Sum-rule bounds on the Van Vleck susceptibility of PCO⁻

PCO⁻ is linear, in the order P–C–O along z. It has P–C = 1.62 Å and C–O = 1.21 Å. Ĥ is the Coulomb Hamiltonian of 6 electrons (24 more are frozen) in 6 orbitals: 9σ² 3π⁴ of Hartree–Fock (RHF) in aug-cc-pVDZ, and the 3 virtual combinations spanning their coupled response to a magnetic field along x. Its rounded integrals define a finite-basis problem, not the continuum one. Energies are in Eh, with totals counted from E(RHF) = −453.498 Eh. The Fock levels are 9σ −0.284 (81% on P), 3π −0.103 (70% on P), v₁ 0.360, v₂ 0.403 and v₃ 0.630. Percentages are uncertified weights of orbitals on atoms and, below, of vectors in excitations i → a of the RHF determinant (only the largest are listed).

ψ is the lowest of 52 ¹A₁ states (in C₂v). An excited state n, at ω above it, has strength s = |⟨n|L_x|ψ⟩|², with the electrons' angular momentum taken about the centre of nuclear charge. Bound ξ_xx = ½Σs/ω in atomic units, from the sums m_k = Σsωᵏ, which are expectation values in ψ, and a sharp floor under ω. Bounds are rounded outwards. Widths are taken from the printed bounds; other table entries, intermediate steps and diagnostics use unrounded values.

L_x takes ψ into 43 excited ¹B₂ states, as 40% 3π → v₂, 31% 9σ → v₁ and 26% 3π → v₃. The lowest (89% 3π → v₂) has ω ≥ Δ = 0.310. Both ψ and Δ come from an untimed diagonalization, and are then verified. The sums are m₀ = 7.85800, m₁ = 3.58003, m₂ = 1.70337 and m₃ = 0.842652. Putting every ω at Δ gives Unsöld's ξ_xx ≤ ½m₀/Δ = 3.9290/0.310 ≈ 12.7. The mean is a₁ = m₁/m₀ = 0.45559, so by convexity ξ_xx ≥ 3.9290/0.45559 ≈ 8.62. With the variance b₁² = m₂/m₀ − a₁² ≈ 0.00921, the worst case is a 2×2 matrix with elements a₁, b₁ and a* that has one level at Δ. That needs a* = 0.310 + 0.00921/(0.45559 − 0.310) ≈ 0.373, so ξ_xx ≤ 3.9290/(0.45559 − 0.00921/0.3732) ≈ 9.12. From m₃ the true element is a₂ ≈ 0.4652, and 3.9290/(0.45559 − 0.00921/0.4652) ≈ 9.015 is a lower bound again. In general the sums through m_2k fix k Lanczos steps, and ξ_xx = ½m₀/(a₁ − b₁²/(a₂ − b₂²/…)). As the derivatives of 1/ω alternate in sign, this is too low when cut off after a_k (Gauss), and too high when closed by the a* that puts a pole at Δ (Radau):
k | a_k | b_k | a* | ξ_xx ≥ | ≤ | width/middle
1 | 0.4556 | 0.09595 | 0.3732 | 8.62 | 9.12 | 5.6%
2 | 0.4652 | 0.1389 | 0.5198 | 9.015 | 9.052 | 0.41%
3 | 0.8596 | 0.3953 | 0.7700 | 9.0363 | 9.0433 | 0.077%
4 | 1.127 | 0.3295 | 0.6138 | 9.04062 | 9.04162 | 0.011%

The 4 steps take 0.3 ms. At k = 2, Gauss puts the rounded strengths 4.126 at 0.364 and 3.732 at 0.556, and Radau 1.822 at 0.310, 5.240 at 0.476 and 0.796 at 0.655. The uncertified spectrum's main lines are 1.27 at 0.310 (89% 3π → v₂), 2.33 at 0.387 (77% 9σ → v₁) and 3.27 at 0.529 (72% 3π → v₃). Radau's pole at Δ gives 32% of its bound, and the real level 23% of ξ_xx. The upper side has 27% of the unrounded slack.

For comparison, coupled Hartree–Fock with all electrons and all of aug-cc-pVDZ gives ξ_xx = 26.5 (uncertified).

Changing P–C from 1.62 Å, with new orbitals:
P–C | Δ | m₀ | a₁ | b₁ | ξ_xx at k = 1 | at k = 4
1.40 Å | 0.333 | 8.675 | 0.4779 | 0.115 | [9.07, 9.71] | [9.61334, 9.61385]
1.90 Å | 0.277 | 7.838 | 0.4274 | 0.0903 | [9.16, 9.73] | [9.6492, 9.6506]

So ξ_xx is lower at 1.62 Å than at any other value shown.